A ground-state bootstrap for a spin-½ chain with XXZ, ZXX and Z terms

Each site n ∈ ℤ has a spin ½, with Pauli matrices Xₙ, Yₙ, Zₙ, and

H = Σₙ [−XₙXₙ₊₁Zₙ₊₂ − ZₙXₙ₊₁Xₙ₊₂ + 0.5 Zₙ].

Without a trial state, bound ⟨XₙXₙ₊₁Zₙ₊₂⟩ and the energy per site, e, in every translation-invariant ground state.

Bounds are rounded outwards (lower ones down, upper ones up). Widths and percentages come from the printed bounds.

A ground state is stationary and no local operator A can lower its energy, so ⟨[H, A]⟩ = 0 and ⟨A†[H, A]⟩ ≥ 0. Here

[H, Xₙ] = 2i(0.5Yₙ − Xₙ₋₂Xₙ₋₁Yₙ − YₙXₙ₊₁Xₙ₊₂),
[H, Yₙ] = 2i(−0.5Xₙ + Xₙ₋₂Xₙ₋₁Xₙ − Zₙ₋₂Xₙ₋₁Zₙ − Xₙ₋₁ZₙZₙ₊₁ − Zₙ₋₁ZₙXₙ₊₁ + XₙXₙ₊₁Xₙ₊₂ − ZₙXₙ₊₁Zₙ₊₂),
[H, Zₙ] = 2i(Zₙ₋₂Xₙ₋₁Yₙ + Xₙ₋₁YₙZₙ₊₁ + Zₙ₋₁YₙXₙ₊₁ + YₙXₙ₊₁Zₙ₊₂).

A semidefinite program over locally translation-invariant density matrices on four spins gives only ⟨XₙXₙ₊₁Zₙ₊₂⟩ ≥ −0.708. Each line adds one equation, or the real part of one inequality, rescaled and with its strings translated to the origin. It was picked for its gain and brevity, from up to 12 violated ones tried at that step. Its value at the previous optimum and the program's new bound follow. Any last steps that gained almost nothing are left out.
- A = Y₁Z₂: ⟨Z₁ − 6X₁X₂Z₃ − 2Z₁X₂X₃⟩ ≤ 0 (was 4.24), and now ⟨XₙXₙ₊₁Zₙ₊₂⟩ ≥ −0.264.
- A = X₁Z₂ − iY₁Z₂: ⟨Z₁ − 2X₁X₂ − 6X₁X₂Z₃ − 2Z₁X₂X₃ − 2Z₁X₂X₃Z₄⟩ ≤ −1 (was 0.78), and now ⟨XₙXₙ₊₁Zₙ₊₂⟩ ≥ −0.216.

Starting afresh from e ≤ 1.501:
- A = X₂ − 2iY₂ + Z₁X₂: ⟨5Z₁ − 8X₁X₂ + Z₁Z₂ − 14X₁X₂Z₃ + 4Y₁Y₂Z₃ − 16Z₁X₂X₃ + 4Z₁Y₂Y₃ − 4Z₁X₃X₄ − 2Z₁Z₂X₃X₄⟩ ≤ −2 (was 32.44), and now e ≤ 0.523.
- A = X₁Y₂ − Y₁X₂: ⟨3X₁X₂Z₃ + Y₁Y₂Z₃ + 3Z₁X₂X₃ + Z₁Y₂Y₃ − X₁X₂Z₄ − Z₁X₃X₄⟩ ≥ 0 (was −3.24), and now e ≤ 0.237.
- A = 2Y₁ + iX₁Z₂ + 2iZ₁X₂: ⟨45Z₁ − 38X₁X₂Z₃ + 8Y₁Y₂Z₃ − 50Z₁X₂X₃ + 8Z₁Y₂Y₃ + 16Z₁Z₂Z₃ − 8X₁X₂Z₄ + 16Z₁X₂X₄⟩ ≤ 0 (was 38.50), and now e ≤ 0.166.
No short condition was found that clearly improves ⟨XₙXₙ₊₁Zₙ₊₂⟩ ≤ 0.708.

The state may be averaged over complex conjugation and over the Pauli strings that commute with H, which settles many equations. With the remaining ones that fit the window (for single strings A within it), and the inequalities of all A on k adjacent spins, the bounds are as follows. Widths are those of e, relative to the estimate |e| ≈ 1.24872 from the trial state below.

spins | k | equations | ⟨XₙXₙ₊₁Zₙ₊₂⟩ | e | width / |e| | time
3 | 1 | 0 | −0.767 to 1 | −2.036 to 0.001 | 163% | 0.07 s
4 | 2 | 2 | −0.190 to 0.708 | −1.501 to −0.126 | 110% | 0.08 s
5 | 3 | 10 | 0.198 to 0.567 | −1.286 to −0.474 | 65% | 0.5 s
6 | 3 | 46 | 0.219 to 0.558 | −1.284 to −0.491 | 64% | 7 s

A matrix-product state of bond dimension 32 has ⟨XₙXₙ₊₁Zₙ₊₂⟩ = 0.4690 and proves e ≤ −1.24872. On six spins:

conditions | ⟨XₙXₙ₊₁Zₙ₊₂⟩
equations only | −0.559 to 0.559
equations, k = 1 | −0.498 to 0.559
equations, k = 2 | −0.136 to 0.559
equations, k = 3 | 0.219 to 0.558
e ≤ −1.24872 only | 0.450 to 0.562
equations, k = 3, e ≤ −1.24872 | 0.466 to 0.541

The interval from commutators, of width 0.339, is 3.0 times wider than the one from the trial energy, of width 0.112. On six spins positivity alone gives e ≥ −1.284, and commutators add nothing to these digits. Without a trial state, the best bounds are 0.219 ≤ ⟨XₙXₙ₊₁Zₙ₊₂⟩ ≤ 0.558 and −1.284 ≤ e ≤ −0.491. They come from the first table's row for six spins. The programs' certificates are not printed.